A one-dimensional cluster A₂BC with contact forces

The real line holds two bosons A of mass 1, one particle B of mass 2 and one particle C of mass 4. H = Σpᵢ²/2mᵢ + Σgᵢⱼδ(xᵢ − xⱼ) over six pairs (ħ = 1), where g(AA) = −1, g(AB) = −1, g(AC) = −1 and g(BC) = −1. Is A₂BC stable, and where is the bottom E of its spectrum?

Decimal bounds, including those on the margin of stability, are rounded outwards (lower ones down, upper ones up). Percentages come from the printed bounds.

A pair of reduced mass μ has the cusp exp(−κ|x|), with κ = −μg: κ(AA) = 1 × 1/2 = 1/2, κ(AB) = 1 × 2/3 = 2/3, κ(AC) = 1 × 4/5 = 4/5 and κ(BC) = 1 × 4/3 = 4/3. So A₂ is bound at −½ × 1/2 × 1 = −1/4, AB is bound at −½ × 2/3 × 1 = −1/3, AC is bound at −½ × 4/5 × 1 = −2/5 and BC is bound at −½ × 4/3 × 1 = −2/3.

Hall–Post: the internal kinetic energy is the sum of the pairs' relative ones with weights (mᵢ + mⱼ)/8, and each weight divides that pair's energy. That gives E ≥ −(1/4)/(1/4) − 2 × (1/3)/(3/8) − 2 × (2/5)/(5/8) − (2/3)/(3/4) = −371/75 ≥ −4.9467.

Barta: E is at least the least Hψ/ψ of any positive ψ. The product ψ of the six cusps cancels every δ, and decays in each gap at the rate a = Σκ of the pairs spanning it. With vᵢ = −∂ᵢ ln ψ/mᵢ, the six orderings up to reflection have
ordering | a | v | Hψ/ψ = −Σ½mv² | probability, rounded to sum to 1
AABC | 59/30, 44/15, 44/15 | −59/30, −29/30, 0, 11/15 | −3481/1800 − 841/1800 − 242/225 = −1043/300 | 0.1681
AACB | 59/30, 44/15, 8/3 | −59/30, −29/30, 1/15, 4/3 | −3481/1800 − 841/1800 − 2/225 − 16/9 = −3769/900 | 0.1849
ABAC | 59/30, 33/10, 44/15 | −59/30, −2/3, 11/30, 11/15 | −3481/1800 − 4/9 − 121/1800 − 242/225 = −3169/900 | 0.1495
ABCA | 59/30, 33/10, 59/30 | −59/30, −2/3, 1/3, 59/30 | −3481/1800 − 4/9 − 2/9 − 3481/1800 = −4081/900 | 0.2229
ACAB | 59/30, 33/10, 8/3 | −59/30, −1/3, 19/30, 4/3 | −3481/1800 − 2/9 − 361/1800 − 16/9 = −3721/900 | 0.1644
BAAC | 8/3, 33/10, 44/15 | −4/3, −19/30, 11/30, 11/15 | −16/9 − 361/1800 − 121/1800 − 242/225 = −2809/900 | 0.1102
The least value, in ABCA, proves E ≥ −4081/900 ≥ −4.5345. The probabilities go as 1/Πa, and averaging with their unrounded values gives E ≤ −46423/11844 ≤ −3.9195.

The v need not be a gradient. Squaring ∂ᵢ + mᵢvᵢ proves E ≥ −max Σ½mv² whenever the separation speeds of two neighbours, before and after their exchange, add up to at least −2g: 2 for AA, 2 for AB, 2 for AC and 2 for BC. The optimum rounds to this, with v reversed and negated in mirror images.
ordering | v | Σ½mv²
AABC | −2.06, −1.06, −0.05, 0.8 | 3.9661
AACB | −1.95, −0.95, 0.1, 1.25 | 3.935
ABAC | −2, −0.76, 0.23, 0.82 | 3.94885
ABCA | −1.86, −0.65, 0.35, 1.76 | 3.9461
ACAB | −1.8, −0.37, 0.58, 1.37 | 3.9389
BAAC | −1.48, −0.72, 0.28, 0.85 | 3.9338
In ABCA, for instance, AB has 1.21 + 0.79 = 2 with BACA, BC has 1 + 1 = 2 with ACBA and CA has 1.41 + 0.59 = 2 with ABAC. Hence E ≥ −3.9661.

For an upper bound, let the rate in a gap depend freely on the two groups that it separates: a = 1.9 for A–ABC, 2.7 for B–A₂C, 3.1 for C–A₂B, 2.9 for A₂–BC and 3.3 for AB–AC.
ordering | probability | v | Σ½mv² | contacts Σga
AABC | 0.1643 | −1.9, −1, −0.1, 0.775 | 3.516 | −1.9 − 2.9 − 3.1 = −7.9
AACB | 0.1886 | −1.9, −1, 0.05, 1.35 | 4.133 | −1.9 − 2.9 − 2.7 = −7.5
ABAC | 0.1443 | −1.9, −0.7, 0.2, 0.775 | 3.516 | −1.9 − 3.3 − 3.1 = −8.3
ABCA | 0.2355 | −1.9, −0.7, 0.35, 1.9 | 4.345 | −1.9 − 3.3 − 1.9 = −7.1
ACAB | 0.1657 | −1.9, −0.35, 0.6, 1.35 | 4.053 | −1.9 − 3.3 − 2.7 = −7.9
BAAC | 0.1016 | −1.35, −0.6, 0.2, 0.775 | 3.224 | −2.7 − 3.3 − 3.1 = −9.1
The unrounded entries give E ≤ −3.9289, and sums of 3, 8 and 24 such functions, with identical particles told apart and then symmetrized, give −3.9312, −3.9343 and −3.9359 (0.89 s).

Against E ≤ −3.9359, relative gaps are 26% for Hall–Post, 15% for Barta and 0.23% for the unrounded v, whose bound is −3.9450 (60 ms). Uncertified, the optimum's multipliers (and the trial state) give probability 0.253 (0.242) to ABCA, 0.196 (0.192) to AACB and 0.172 (0.170) to ACAB, the trial state's three likeliest orderings, while ⟨δ⟩ is 1.03 (1.02) for AA, 1.22 (1.21) for AB, 1.32 (1.32) for AC and 1.78 (1.79) for BC.

The same bound on the fragments gives thresholds of at least −1.8518 for A + ABC, at least −1.4035 for B + A₂C, at least −1.2223 for C + A₂B, −11/12 for A₂ + BC and −11/15 for AB + AC. So A₂BC is stable, by at least 2.0841, or about 53% of |E|.